From DQG towards DQG+T1+T2, one inequality at a time: BaS at 3.7 Å, (6e, 7o)

The bond is stretched from 2.53 to 3.7 Å. H is the Coulomb Hamiltonian of 6 electrons in the 7 natural orbitals of a ¹A₁ CASSCF/def2-SVP (core potential on Ba) solution, with 10 inner orbitals (6 a₁, 2 b₁, 2 b₂) kept full. This finite model is defined by its integrals in double precision, and its lower bounds say nothing about the continuum.

Orbitals (C2v labels; main atomic weights; outer means beyond the valence shells):
1 (b₁), 2 (b₂): S 3pπ
3 (a₁): σ; Ba 6s 48%, S 3p 46%
4 (a₁): σ*; S 3p 51%, Ba 6s 40%
5 (b₁), 6 (b₂): outer π
7 (a₁): outer S d

The determinant Φ with occupations |2220000⟩ lies at −422.3998 hartree. E is H's lowest singlet eigenvalue, in millihartree (mEh) from there, and −E will be called the correlation energy. Starting from the DQG lower bound, how much does each short violated inequality of type T1 or T2 buy?

Energy bounds are rounded outwards (lower ones down, upper ones up). The gaps and percentages that follow come from the printed numbers.

⟨H⟩ is linear in the one- and two-electron density matrices (the moments), so its minimum under conditions that every state obeys is a lower bound, here certified in interval arithmetic. The minimizing moments are called the optimum. With annihilators a, occupations n = a†a and their total N, ⟨B†B⟩ ≥ 0 for any linear combination B of monomials aa (D), a†a† (Q) or a†a (G). For aaa (T1) or a†aa (T2), the three-electron terms cancel in ⟨B†B + BB†⟩ ≥ 0. The moments are spin-invariant, and obey the sum rules ⟨X(N − 6)⟩ = ⟨XS_z⟩ = 0 for X = 1 or a†a.

Full CI (142 ¹A₁ functions) gives a state Ψ with the leading weights |2220000⟩ 0.729, |2202000⟩ 0.249, |1120110⟩ 0.0039, |0220200⟩ 0.0026, |1211100⟩ 0.0024, |2020020⟩ 0.0021 and occupations 1.982, 1.980, 1.485, 0.514, 0.017, 0.015, 0.007. Another singlet lies only about 2.8 mEh higher, so an optimum may resemble a mixture of states more than Ψ. Ψ proves E ≤ −92.5952 and is numerically exact, so a lower bound's gap to that is its own slack. DQG gives E ≥ −100.38, a gap of 8.4% of the correlation energy, and DQG+T1+T2 gives E ≥ −92.7709 (0.19%, in 0.6 s). Each step below finds a few monomials that expose a violation in the last optimum, imposes the condition on all their combinations (a small block of its matrix), and minimizes again. Progress is given as a share of the way from DQG to DQG+T1+T2. Moments are uncertified, and those of the DQG optimum include the occupations 1.761, 1.833, 1.564, 0.794, 0.020, 0.019, 0.009.

Step 1. The optimum violates T2 on orbitals 1 [S 3pπ], 3 [σ] and 4 [σ*]. Take B₁ = a†₃↓a₄↑a₁↑ and B₂ = a†₁↓a₄↑a₃↑ (braces are anticommutators).
rounded mean of | Ψ | DQG
{B₁†, B₁} = n₁↑(1−n₃↓)n₄↑ + (1−n₁↑)n₃↓(1−n₄↑) = n₃↓ − n₁↑n₃↓ + n₁↑n₄↑ − n₃↓n₄↑ | 0.2567 | 0.1815
{B₂†, B₂} = (1−n₁↓)n₃↑n₄↑ + n₁↓(1−n₃↑)(1−n₄↑) | 0.0014 | −0.0006
{B₁†, B₂} = −[n₄↑ + (1−n₄↑)]a†₁↑a†₁↓a₃↓a₃↑ = −a†₁↑a†₁↓a₃↓a₃↑ | −0.0114 | −0.0221
The last column's −0.0006 for B₂ is already impossible, and the cross term makes it worse. For B = B₁ + 5B₂, ⟨B†B + BB†⟩ = 0.1815 − 25×0.0006 − 10×0.0221 = −0.0545, against 0.1777 in Ψ. Then E ≥ −100.35, up by 0.03, and 0.4% of the way.

Step 2. The optimum violates T1 on orbitals 3 [σ], 4 [σ*] and 5 [outer π]. For B = a₅↑a₄↑a₃↓, {B†, B} = n₃↓n₄↑n₅↑ + (1−n₃↓)(1−n₄↑)(1−n₅↑) = 1 − n₃↓ − n₄↑ − n₅↑ + n₃↓n₄↑ + n₃↓n₅↑ + n₄↑n₅↑ has the mean 0.002 in Ψ, but −0.002 in that optimum. Then E ≥ −100.28, up by 0.07, and 1.3% of the way.

Step 3. The optimum violates T1 on orbitals 1 [S 3pπ], 4 [σ*] and 5 [outer π]. For B = a₅↑a₄↑a₁↑, {B†, B} = n₁↑n₄↑n₅↑ + (1−n₁↑)(1−n₄↑)(1−n₅↑) = 1 − n₁↑ − n₄↑ − n₅↑ + n₁↑n₄↑ + n₁↑n₅↑ + n₄↑n₅↑ has the mean 0.0004 in Ψ, but −0.0019 in that optimum. Then E ≥ −100.28, with no visible gain.

Step 4. The optimum violates T2 on orbitals 1 [S 3pπ] and 5, 6 [outer π]. For B = a†₆↑a₅↑a₁↑, {B†, B} = n₁↑n₅↑(1−n₆↑) + (1−n₁↑)(1−n₅↑)n₆↑ = n₆↑ + n₁↑n₅↑ − n₁↑n₆↑ − n₅↑n₆↑ has the mean 0.0007 in Ψ, but −0.0015 in that optimum. Then E ≥ −100.24, up by 0.04, and 1.8% of the way.

Step 5. The optimum violates T2 on orbitals 2 [S 3pπ], 5 [outer π] and 7 [outer S d]. Take B₁ = a†₅↓a₇↑a₂↓ and B₂ = a†₅↑a₇↑a₂↑.
rounded mean of | Ψ | after step 4
{B₁†, B₁} = n₂↓(1−n₅↓)n₇↑ + (1−n₂↓)n₅↓(1−n₇↑) = n₅↓ − n₂↓n₅↓ + n₂↓n₇↑ − n₅↓n₇↑ | 0.0020 | 0.0006
{B₂†, B₂} = n₂↑(1−n₅↑)n₇↑ + (1−n₂↑)n₅↑(1−n₇↑) | 0.0018 | 0.0002
{B₁†, B₂} = −[n₇↑ + (1−n₇↑)]a†₂↓a†₅↑a₅↓a₂↑ = −a†₂↓a†₅↑a₅↓a₂↑ | −0.0006 | −0.0019
In the last column the cross term's size exceeds the Cauchy–Schwarz limit √(0.0006×0.0002) = 0.0003. For B = B₁ + B₂, ⟨B†B + BB†⟩ = 0.0006 + 0.0002 − 2×0.0019 = −0.0030, against 0.0026 in Ψ. Then E ≥ −100.18, up by 0.06, and 2.6% of the way.

Step 6. The optimum violates T2 on orbitals 3 [σ] and 4 [σ*]. Take B₁ = a†₄↓a₄↑a₃↑ and B₂ = a†₃↓a₄↑a₃↑.
rounded mean of | Ψ | after step 5
{B₁†, B₁} = n₃↑n₄↑(1−n₄↓) + (1−n₃↑)(1−n₄↑)n₄↓ = n₄↓ + n₃↑n₄↑ − n₃↑n₄↓ − n₄↑n₄↓ | 0.0012 | 0.1348
{B₂†, B₂} = n₃↑(1−n₃↓)n₄↑ + (1−n₃↑)n₃↓(1−n₄↑) | 0.0016 | 0.0591
{B₁†, B₂} = −[n₃↑n₄↑ − (1−n₃↑)(1−n₄↑)]a†₃↓a₄↓ = (1 − n₃↑ − n₄↑)a†₃↓a₄↓ | −0.0004 | −0.0911
In the last column the cross term's size exceeds the Cauchy–Schwarz limit √(0.1348×0.0591) = 0.0893. For B = 2B₁ + 3B₂, ⟨B†B + BB†⟩ = 4×0.1348 + 9×0.0591 − 12×0.0911 = −0.0221, against 0.0144 in Ψ. Then E ≥ −100.15, up by 0.03, and 3.0% of the way.

Step 7. The optimum violates T1 on orbitals 1 [S 3pπ], 3 [σ] and 5 [outer π]. For B = a₅↑a₃↑a₁↑, {B†, B} = n₁↑n₃↑n₅↑ + (1−n₁↑)(1−n₃↑)(1−n₅↑) = 1 − n₁↑ − n₃↑ − n₅↑ + n₁↑n₃↑ + n₁↑n₅↑ + n₃↑n₅↑ has the mean 0.0002 in Ψ, but −0.0011 in that optimum. Then E ≥ −100.14, up by 0.01, and 3.2% of the way.

Step 8. The optimum violates T2 on orbitals 1 [S 3pπ], 3 [σ], 4 [σ*], 5 [outer π] and 7 [outer S d]. Take B₁ = a†₃↓a₅↑a₁↑, B₂ = a†₄↓a₅↑a₁↑ and B₃ = a†₇↓a₅↑a₁↑.
rounded mean of | Ψ | after step 7
{B₁†, B₁} = n₁↑(1−n₃↓)n₅↑ + (1−n₁↑)n₃↓(1−n₅↑) = n₃↓ − n₁↑n₃↓ + n₁↑n₅↑ − n₃↓n₅↑ | 0.0009 | 0.0765
{B₂†, B₂} = n₁↑(1−n₄↓)n₅↑ + (1−n₁↑)n₄↓(1−n₅↑) | 0.0008 | 0.0322
{B₃†, B₃} = n₁↑n₅↑(1−n₇↓) + (1−n₁↑)(1−n₅↑)n₇↓ | 0.0007 | 0.0009
{B₁†, B₂} = −[n₁↑n₅↑ − (1−n₁↑)(1−n₅↑)]a†₄↓a₃↓ = (1 − n₁↑ − n₅↑)a†₄↓a₃↓ | 0.0000 | 0.0484
{B₁†, B₃} = −[n₁↑n₅↑ − (1−n₁↑)(1−n₅↑)]a†₇↓a₃↓ = (1 − n₁↑ − n₅↑)a†₇↓a₃↓ | −0.0001 | −0.0024
{B₂†, B₃} = −[n₁↑n₅↑ − (1−n₁↑)(1−n₅↑)]a†₇↓a₄↓ = (1 − n₁↑ − n₅↑)a†₇↓a₄↓ | −0.0001 | −0.0052
For B = B₁ − 2B₂ − 2B₃, the last column gives ⟨B†B + BB†⟩ = 0.0765 + 4×0.0322 + 4×0.0009 − 4×0.0484 + 4×0.0024 − 8×0.0052 = −0.0167, against 0.0065 in Ψ. Then E ≥ −100.09, up by 0.05, and 3.8% of the way.

Some later steps, taken in the same way:
step | type | the block's lowest eigenvalue | E ≥ | of the way | gap over −E
10 | T2 | −0.0012 | −99.94 | 5.8% | 7.9%
15 | T2 | −0.00088 | −99.57 | 11% | 7.5%
20 | T2 | −0.00059 | −99.34 | 14% | 7.3%
30 | T2 | −0.00039 | −99.04 | 18% | 7.0%
40 | T1 | −0.00082 | −98.72 | 22% | 6.6%

At step 10, withdrawing the block of step 1, 2, 3, 4, 5, 6, 7 or 8 would cost 0.01, 0.03, 0.01, under 0.01, 0.05, under 0.01, under 0.01 or 0.05 mEh. After step 40, the whole matrices still have an eigenvalue of −0.0033 in T1 and −0.0066 in T2.